Six neutrons in the 0i13/2 shell with an attraction in J = 4 pairs alone: bounds on the lowest I = 9 level

Six neutrons occupy one j = 13/2 orbit, a finite basis of 14 states. In MeV,
H = −n₄,
where n_J counts the pairs of angular momentum J = 0, 2, …, 12. The lowest level thus has as many J = 4 pairs as its quantum numbers permit. Bound E, the lowest of the ten levels with total spin I = 9.

Bounds are rounded outwards (lower ones down, upper ones up), and the certificate's collected terms down. Gaps and percentages come from the printed numbers.

⟨H⟩ depends only on the mean n_J ≥ 0, so minimizing it under any conditions that every state obeys bounds E from below. There are 6·5/2 = 15 pairs, so E ≥ 15·(−1) = −15. Written as a sum over pairs, I² fixes X = 6 n₂ + 20 n₄ + 42 n₆ + 72 n₈ + 110 n₁₀ + 156 n₁₂ at I(I + 1) + 6·4·j(j + 1) = 90 + 1170 = 1260. These sum rules give −7.942, at n₄ = 135/17 and n₁₂ = 120/17.

The square of the rank-k multipole operator (k = 2, …, 13) can't be negative. Recoupled into pairs, it is G_k = 6 + 2 Σ R_k(J) n_J ≥ 0, with R_k(J) = −14{13/2 13/2 J; 13/2 13/2 k} (a 6j symbol). With v particles unpaired (the seniority), the quasi-spin Casimir gives n₀ = (6 − v)(10 − v)/28. The levels divide into 3 with v = 4 and 7 with v = 6, so n₀ ≤ 3/7.

Of these 13 inequalities the minimum violates four. Each step imposes the violated one that raises the bound most. Bounds come from the unrounded minima.
1. G₆ = 6 + (41990 n₀ − 969 n₂ − 15865 n₄ + 13521 n₆ − 3489 n₈ − 2425 n₁₀ − 10153 n₁₂)/20995 is −3.41 there. Imposing G₆ ≥ 0 gives E ≥ −6.541, at n₀ ≈ 1.22, n₄ ≈ 6.54 and n₁₂ ≈ 7.24. In its place, G₄ (which was −5.4) would give −6.668, G₁₂ (which was −1.7) would give −7.312 and G₉ (which was −0.30) would give −7.761.
2. Imposing n₀ ≤ 3/7 gives E ≥ −6.080, at n₀ = 3/7, n₄ ≈ 6.08, n₆ ≈ 1.63 and n₁₂ ≈ 6.86. In its place, G₄ (which was −2.3) would give −6.201, G₃ (which was −2.2) would give −6.233 and G₉ (which was −1.7) would give −6.294.
3. G₄ = 6 + (7956 n₀ + 3519 n₂ − 2263 n₄ − 3006 n₆ + 1494 n₈ + 2349 n₁₀ − 3861 n₁₂)/3978 is −4.49 there. Imposing G₄ ≥ 0 gives E ≥ −5.915, at n₀ = 3/7, n₄ ≈ 5.91, n₆ ≈ 0.595, n₁₀ ≈ 3.06 and n₁₂ ≈ 5.00.
4. G₉ = 6 − (193154 n₀ − 96577 n₂ + 74727 n₄ − 68471 n₆ + 59179 n₈ + 38051 n₁₀ + 2171 n₁₂)/96577 is −0.33 there. Imposing G₉ ≥ 0 gives E ≥ −5.835, at n₀ ≈ 0.3117, n₄ ≈ 5.835, n₆ ≈ 0.7615, n₁₀ ≈ 3.283 and n₁₂ ≈ 4.809.
Now all 13 hold, and n₀ ≤ 3/7 is no longer tight. For a certificate, subtract the conditions with rounded multipliers, collect terms, and give all 15 pairs the lowest coefficient:
H ≥ H − 0.3881 G₆ − 0.1319 G₄ − 0.2411 G₉ − 0.005634 (X − 1260)
≥ 2.53224 − 0.55780 n₀ − 0.37368 n₂ − 0.55783 n₄ − 0.55784 n₆ − 0.24296 n₈ − 0.55781 n₁₀ − 0.55779 n₁₂
≥ 2.53224 − 15·0.55784 ≥ −5.836. The unrounded certificate, which isn't printed, proves the stronger −5.835.
Leaving out one group at a time, the linear program falls to −7.761 without the even-rank G_k and to −5.915 without the odd-rank G_k, and can spare seniority.

Trial states in this sector bound E from above. One of greatest G₂, with n_J ≈ 0.15, 1.64, 2.19, 2.17, 1.98, 2.15, 4.72, gives E ≤ −2.193. The best I = 9 vector in 81 determinants (20 ms), with n_J ≈ 0.13, 0.78, 3.20, 1.75, 1.46, 4.05, 3.64, gives E ≤ −3.195. The best vector's excess of 2.641 MeV over −5.836 comes from the certificate's terms (multiplier times value in the unrounded state), led by 0.3881·2.46 for G₆ (36%), 0.2411·2.72 for G₉ (25%), 0.31488·1.46 for n₈ (17%), 0.1319·3.22 for G₄ (16%) and 0.18416·0.782 for n₂ (5%). The other 1% is rounding.

For O of the form a†a†a† (T1) or a†a†a (T2), the three-body terms of O†O + OO† ≥ 0 cancel, which leaves 34 matrix conditions on the n_J, of size ≤ 7. Step 4 violates 22, above all T2 at rank 17/2. That one implies 139 n₀ + 125 n₂ − 74 n₄ + 70 n₆ + 14 n₈ + 33 n₁₀ − 12 n₁₂ ≥ 0, where step 4 has −285, and this cut alone gives −4.455. With all 34, a minimum (uncertified) has n_J ≈ 0.25, 0.51, 3.92, 1.52, 0.92, 3.93, 3.95.
conditions | E ≥ | gap | time
sum rules | −7.942 | 277% | <1 ms
linear program | −5.835 | 154% | 2 ms
+ T1 | −4.823 | 95% | 30 ms
+ T2 | −3.922 | 42% | 60 ms
Gaps to the upper bound are shares of the 1.711 MeV of binding below −1.484, the mean energy of all states. So −3.922 ≤ E ≤ −3.195 MeV, with the lower bound from the T2 row, whose own certificate isn't printed.

Nearby spins have these numbers of levels, two lower bounds and upper bound.
I | levels | linear program | + T1, T2 | E ≤
5 | 7 | −6.173 | −4.222 | −3.197
6 | 13 | −6.106 | −4.167 | −3.387
7 | 9 | −6.027 | −4.096 | −2.795
8 | 13 | −5.937 | −4.014 | −3.169
9 | 10 | −5.835 | −3.922 | −3.195
10 | 12 | −5.723 | −3.820 | −3.082
11 | 8 | −5.599 | −3.704 | −2.508
12 | 11 | −5.461 | −3.575 | −2.825
A further trial vector, of unrestricted spin, puts the ground state at or below −3.718. Run on all 24 possible spins, listed or not, the linear program leaves I ≤ 19 for it, the least bound among the rest being −3.428 at I = 20. Adding T1 and T2 leaves I ≤ 10, the least bound among the rest being −3.704 at I = 11.